Temple's inequality by Wick ordering in two dimensions

(a) A particle in two dimensions has H = −∇² + V with V = x⁴/5 + x²y²/2 + y⁴/4 (ħ²/2m = 1). E₀ is its lowest energy. Enclose E₀ from the mean and variance of H in a Gaussian.
(b) As in (a), with V = x⁴/5 + x²y²/2 + y⁴/4 + y².
(c) As in (a), with V = x⁴/5 + x²y²/2 + y⁴/4 + 4y².

Bounds are rounded outwards (lower ones down, upper ones up), and energy variances are rounded up. Gaps and percentages come from the rounded numbers as printed.

(a) The ground state is unchanged by every reversal of coordinates that keeps V; let E₁ be the next such level. With V₀ = x² + y²,
  V − V₀ = (1/5)(x² + 5y²/8 − 5/2)² + (11/64)(y² − 12/11)² + x²y²/4 − 16/11
V₀'s first such excited state is the one that grows as x² times its Gaussian, at 1 + 1 + 2 + 2 = 6, so E₁ ≥ 6 − 16/11 > 9/2 = ρ. If E₁ ≥ ρ, then (H − E₀)(H − ρ) ≥ 0, so a state of mean energy η < ρ and variance σ² gives Temple's bounds η − σ²/(ρ − η) ≤ E₀ ≤ η.

If a Gaussian φ² gives x the variance α, the Wick powers :x²: = x² − α, :x³: = x³ − 3αx and :x⁴: = x⁴ − 6αx² + 3α² are orthogonal, with ⟨(:xⁿ:)²⟩ = n!αⁿ. Mixed powers are their products. In them, the constant term of Hφ/φ is η and the rest gives σ².

Take φ = e^(−x²/2 − y²/2), with variances (1/2, 1/2). Then
  Hφ/φ = x⁴/5 + x²y²/2 + y⁴/4 − x² − y² + 2
    = (1/5):x⁴: + (1/2):x²y²: + (1/4):y⁴: − (3/20):x²: + 117/80
  σ² = (1/5)²(3/2) + (1/2)²(1/4) + (1/4)²(3/2) + (3/20)²(1/2) ≤ 0.228
with 41% of that from :y⁴:. So η = 117/80 and E₀ ≥ 117/80 − 0.228/(9/2 − 117/80) = 44953/32400 > 1.387.

So 1.387 ≤ E₀ ≤ 1.463, a gap of 5.3% of the zero-point energy. Numerically (uncertified) E₀ ≈ 1.4379. On the same scale the lower bound misses it by 3.5%, and the upper by 1.7%.

(b) With V₀ = x² + 9y²/4,
  V − V₀ = (1/5)(x² + 5y²/8 − 5/2)² + (11/64)(y² − 20/11)² + x²y²/4 − 20/11
V₀'s first such excited state is the one that grows as x² times its Gaussian, at 1 + 3/2 + 2 + 2 = 13/2, so E₁ ≥ 13/2 − 20/11 > 23/5 = ρ.

Take φ = e^(−x²/2 − y²/2), with variances (1/2, 1/2). Then
  Hφ/φ = x⁴/5 + x²y²/2 + y⁴/4 − x² + 2
    = (1/5):x⁴: + (1/2):x²y²: + (1/4):y⁴: − (3/20):x²: + :y²: + 157/80
  σ² = (1/5)²(3/2) + (1/2)²(1/4) + (1/4)²(3/2) + (3/20)²(1/2) + (1/2) ≤ 0.728
with 69% of that from :y²:. So η = 157/80 and E₀ ≥ 157/80 − 0.728/(23/5 − 157/80) > 1.686.

Take φ = e^(−x²/2 − 2y²/3), with variances (1/2, 3/8). Then
  Hφ/φ = x⁴/5 + x²y²/2 + y⁴/4 − x² − 7y²/9 + 7/3
    = (1/5):x⁴: + (1/2):x²y²: + (1/4):y⁴: − (17/80):x²: + (5/144):y²: + 7261/3840
  σ² = (1/5)²(3/2) + (1/2)²(9/64) + (1/4)²(243/512) + (17/80)²(1/2) + (5/144)²(9/32) ≤ 0.148
with 41% of that from :x⁴:. So η = 7261/3840 and E₀ ≥ 7261/3840 − 0.148/(23/5 − 7261/3840) > 1.836.

So 1.836 ≤ E₀ ≤ 1.891, a gap of 2.9% of the zero-point energy. Numerically (uncertified) E₀ ≈ 1.8720. On the same scale the lower bounds 1.686 and 1.836 miss it by 9.9% and 1.9%, and the upper bounds 1.963 and 1.891 by 4.9% and 1.0%.

(c) With V₀ = x² + 4y²,
  V − V₀ = (1/5)(x² − 5/2)² + y⁴/4 + x²y²/2 − 5/4
V₀'s first such excited state is the one that grows as x² times its Gaussian, at 1 + 2 + 2 + 2 = 7, so E₁ ≥ 7 − 5/4 = 23/4 = ρ.

Take φ = e^(−x²/2 − y²), with variances (1/2, 1/4). Then
  Hφ/φ = x⁴/5 + x²y²/2 + y⁴/4 − x² + 3
    = (1/5):x⁴: + (1/2):x²y²: + (1/4):y⁴: − (11/40):x²: + (5/8):y²: + 883/320
  σ² = (1/5)²(3/2) + (1/2)²(1/16) + (1/4)²(3/32) + (11/40)²(1/2) + (5/8)²(1/8) ≤ 0.169
with 36% of that from :x⁴:. So η = 883/320 and E₀ ≥ 883/320 − 0.169/(23/4 − 883/320) > 2.702.

Take φ = e^(−x²/2 − 11y²/10), with variances (1/2, 5/22). Then
  Hφ/φ = x⁴/5 + x²y²/2 + y⁴/4 − x² − 21y²/25 + 16/5
    = (1/5):x⁴: + (1/2):x²y²: + (1/4):y⁴: − (63/220):x²: − (137/550):y²: + 5333/1936
  σ² = (1/5)²(3/2) + (1/2)²(25/484) + (1/4)²(1875/29282) + (63/220)²(1/2) + (137/550)²(25/242) ≤ 0.125
with 48% of that from :x⁴:. So η = 5333/1936 and E₀ ≥ 5333/1936 − 0.125/(23/4 − 5333/1936) > 2.712.

So 2.712 ≤ E₀ ≤ 2.755, a gap of 1.6% of the zero-point energy. Numerically (uncertified) E₀ ≈ 2.7343. On the same scale the lower bounds 2.702 and 2.712 miss it by 1.2% and 0.82%, and the upper bounds 2.760 and 2.755 by 0.94% and 0.76%.